Stretching zero-point energy of HZnBr

Consider the 2 bonds of HZnBr, leaving out all other motion: 1 is Zn–Br (2.257 Å, a = 1.37 Å⁻¹); 2 is Zn–H (1.519 Å, a = 1.48 Å⁻¹). With Δrᵢ a bond's extension and aᵢ its Morse parameter, let xᵢ = aᵢΔrᵢ ∈ ℝ, pᵢ = −i∂/∂xᵢ and yᵢ = 1 − exp(−xᵢ). Wilson's kinetic matrix and B3LYP/def2-TZVPP force constants, rounded and without couplings under 0.4%, give symmetric matrices g and f. In cm⁻¹, H = p·gp + y·fy, with

p·gp = 0.896p₁² + 37.2p₂² − 1.1p₁p₂,
y·fy = 26800y₁² + 26200y₂².

Bound its lowest eigenvalue E. All claims are about this model, not about experiment.

Bounds, including any figure marked "at least" or "at most", are rounded outwards (lower ones down, upper ones up); within lower bounds, ε and d·η/2 are rounded up, and the bonds' energies down, while the full N is shrunk slightly. The percentages below come from the printed numbers.

Uncoupled, each bond would be a Morse oscillator with energy √(gᵢᵢfᵢᵢ) − gᵢᵢ/4, in all 154.7366 + 977.9386 = 1132.6752. Since |2gᵢⱼpᵢpⱼ| ≤ ε(gᵢᵢpᵢ² + gⱼⱼpⱼ²) for ε = |gᵢⱼ|/√(gᵢᵢgⱼⱼ), and likewise for f, paying for the cross terms leaves the shares (0.904, 0.904) of the gᵢᵢ and (1, 1) of the fᵢᵢ. So E ≥ 147.13 + 930.24 = 1077.37, and with one quantum in bond 1 the next level is at least 1370.42.

Completing a square with any vector field F(x) gives p·gp ≥ div F − F·g⁻¹F. Take F = N(y − η) for a matrix N with diagonal d, so that div F = Σdᵢ(1 − yᵢ), and put η = f⁻¹d/2. What remains is a quadratic form, and

E ≥ tr N − d·η/2 whenever f − Nᵀg⁻¹N ⪰ 0.

For N = diag(136.2, 967.3) that matrix has the pivots 5910, 2.40, and E ≥ 1103.5 − 9.11. The choice N = √(gf) makes the matrix vanish. Its trace is half the sum of the harmonic frequencies 308.5, 1974.7, which before their rounding is at least 1141.58988. It has d = (154.43, 987.16) and η = (0.00288, 0.0188), whose unrounded values give d·η/2 ≤ 9.52093. A rounded version that passes the test exactly is N = [154.43, −12.62; −12.91, 987.15], which gives 1132.059.

From above, take the product of exp(−bᵢ(1 − mᵢ)xᵢ + bᵢyᵢ), with b = (172.9, 26.54) and means ⟨y⟩ = m = (0.00289, 0.0188). Its energy is 561.599 (kinetic) + 561.592 (variances) + 9.484 (m·fm). Ritz's method multiplies it by polynomials in y. Each distance below is to the best opposite bound, 1132.069913 or 1132.069923, relative to the anharmonic correction 9.52093.

method | bound | distance | time
N diagonal | ≥ 1094.39 | 396% | 30 ms
N full (4 entries) | ≥ 1132.06895 | 0.010% | 3 ms
degree 0 (1 function) | ≤ 1132.68 | 6.4% | 10 ms
degree 2 (6 functions) | ≤ 1132.0795 | 0.10% | 10 ms
degree 4 (15 functions) | ≤ 1132.069957 | 0.00046% | 10 ms
degree 6 (28 functions) | ≤ 1132.069923 | 0.00011% | 20 ms

Temple's inequality, with the variance 0.002114 at degree 6 and the next level's bound 1370.42, gives E ≥ 1132.069913. That beats the full N. So 1132.069913 ≤ E ≤ 1132.069923 for HZnBr, and the uncoupled value is too high by at least 0.60.

Relative to the diagonal, bonds 1 and 2 are coupled by −0.095 in g and 0 in f, and their y's have correlation −0.033 in the Ritz state. Ignoring it costs at most 38 from below (N diagonal) and at most 0.62 from above (a product).

For other masses, recalculate the full N, and the Ritz value at degree 6 with b and m adapted to the new g. A deuteron on bond 2 makes g₂₂ = 18.89 and 852.3830 ≤ E ≤ 852.3848.

Gaps and ratios use the printed bounds unless stated. Intermediate decimals and uncertified values are each rounded from full precision. The final lower bound is from Temple's inequality. The rounded N that is printed proves less.